Deep tunnelling of CD₃ in dichloro(methoxy)methane

The CD₃ group of dichloro(methoxy)methane (SMILES COC(Cl)Cl), with the dihedral H–C–O–C near 45°, turns about its C–O bond. In cm⁻¹, on 2π-periodic functions,

H = −2.71 d²/dφ² + V, V = 685(1 − cos 3φ)/2 − 10(1 − cos 6φ)/2.

V was fitted to MP2/def2-TZVP energies along a relaxed scan, and F = 2.71 comes from the reduced moment of inertia; the rounded numbers define H.

The ground state, of energy E₀, has period 2π/3. The lowest level whose state gains a phase exp(2πi/3) over that angle lies higher by δ. Bound δ without subtracting two energies. All claims are about this model, not about experiment.

Bounds on E₀, δ and the integrals M and R are rounded outwards (lower ones down, upper ones up), but the tabulated q± and ψ± to the nearest. Ratios, percentages and bounds on δ come from the printed numbers.

Put θ = 3φ, let ψ be the ground state, and write M = ∫ψ² dθ and R = ∫ψ⁻² dθ over one period. Write the other state as fψ, with f(θ + 2π) = exp(2πi/3)f(θ). Then δ = min 24.39∫ψ²|f′|²/∫ψ²|f|². Over any period f changes by √3|f|, so by Cauchy–Schwarz 3|f|² ≤ R∫ψ²|f′|², and δ ≥ 73.17/(MR). Since 4·10 < 685, V rises all the way from θ = 0 to π, and ψ falls. Now try f = 1 + (exp(2πi/3) − 1)t, with t(θ) = R⁻¹∫₀^θ ψ⁻². It has |f|² = 1 − 3t(1 − t), and ψ²t ≤ θ/R up to π, so ∫ψ²|f|² ≥ M − 3π²/R and δ ≤ 73.17/(MR − 3π²).

A rough E₀ is enough. With c = cos θ, exp(2.45c) has local energy 186.099 − 282.7445c + 156.401c² ≥ 58.3, which is Barta's lower bound. The state cos^10(θ/2) has ⟨c⟩ = 10/11 and energy 24.39·10²/76 + 685/22 − 10·21/(11·12) ≈ 32.09 + 31.14 − 1.59. So 58.3 ≤ E₀ ≤ 61.7.

Start at the barrier top with ψ = 1, ψ′ = 0, and follow ψ″ = qψ, q = (V − E₀)/24.39, into the well. By Sturm's comparison a larger q makes ψ larger. On 8 steps of 22.5°, use q₊ = (max V − 58.3)/24.39 or q₋ = (min V − 61.7)/24.39, with values of ψ± at each step's end:

θ | V | q₋ | q₊ | ψ₋ | ψ₊
180° to 157.5° | 685.0 to 657.5 | 24.43 | 25.69 | 3.55 | 3.73
157.5° to 135° | 657.5 to 579.7 | 21.24 | 24.57 | 22.0 | 25.9
135° to 112.5° | 579.7 to 465.0 | 16.54 | 21.38 | 116 | 165
112.5° to 90° | 465.0 to 332.5 | 11.10 | 16.68 | 473 | 872
90° to 67.5° | 332.5 to 202.9 | 5.789 | 11.24 | 1430 | 3590
67.5° to 45° | 202.9 to 95.3 | 1.378 | 5.928 | 3050 | 10900
45° to 22.5° | 95.3 to 24.6 | −1.521 | 1.518 | 4510 | 23600
22.5° to 0° | 24.6 to 0.0 | −2.530 | −1.381 | held | 35600

The first entries are cosh(4.942π/8) and cosh(5.069π/8). ψ₋ is held constant from the step on which it would turn down, since the true ψ keeps rising. Integrating exactly, M ≤ 2∫ψ₊² ≤ 1.01×10⁹ and R ≤ 2∫ψ₋⁻² ≤ 0.406, which already proves δ ≥ 1.78×10⁻⁷ cm⁻¹. The table refines the steps, and its starred rows use 61.415 ≤ E₀ ≤ 61.417, from 11 plane waves and a Schur complement.

steps | M | R | δ | upper/lower | time
8 | [3.25×10⁷, 1.01×10⁹] | [0.394, 0.406] | [1.78×10⁻⁷, 5.72×10⁻⁶] | 32 | 2 ms
20 | [9.55×10⁷, 4.00×10⁸] | [0.3951, 0.3984] | [4.59×10⁻⁷, 1.94×10⁻⁶] | 4.2 | 2 ms
100 | [1.63×10⁸, 2.40×10⁸] | [0.3955, 0.3970] | [7.67×10⁻⁷, 1.14×10⁻⁶] | 1.49 | 9 ms
500 | [1.81×10⁸, 2.16×10⁸] | [0.3956, 0.3969] | [8.53×10⁻⁷, 1.03×10⁻⁶] | 1.21 | 40 ms
2500 | [1.85×10⁸, 2.12×10⁸] | [0.3956, 0.3968] | [8.69×10⁻⁷, 1.00×10⁻⁶] | 1.15 | 200 ms
2500* | [1.876×10⁸, 1.897×10⁸] | [0.396676, 0.396693] | [9.72×10⁻⁷, 9.84×10⁻⁷] | 1.012 | 200 ms
20000* | [1.8847×10⁸, 1.8874×10⁸] | [0.3966832, 0.3966857] | [9.772×10⁻⁷, 9.787×10⁻⁷] | 1.0015 | 1.4 s

At 2500 steps the rough E₀ accounts for 91% of ln(upper/lower). In the end E₀ is known to 0.002 cm⁻¹ and δ to 1.5×10⁻⁹, or 0.15% of itself; subtraction would need both levels to 11 digits (uncertified, it gives 9.7800×10⁻⁷). Half a tunnelling period of the CD₃ group in dichloro(methoxy)methane is about 1.7×10⁻⁵ s. Mathieu's deep-well formula 146.34·√(2/π)·s^(3/4)·exp(−4√s), with s = 685/24.39 ≈ 28.0853 and the term −10(1 − cos 6φ)/2 ignored, gives 8.86×10⁻⁷, or 0.907 times the lower bound.

Gaps and ratios use the printed bounds unless stated. Intermediate decimals and uncertified values are each rounded from full precision. The final bounds are the row with 20000 steps, and the worked staircase is the first row.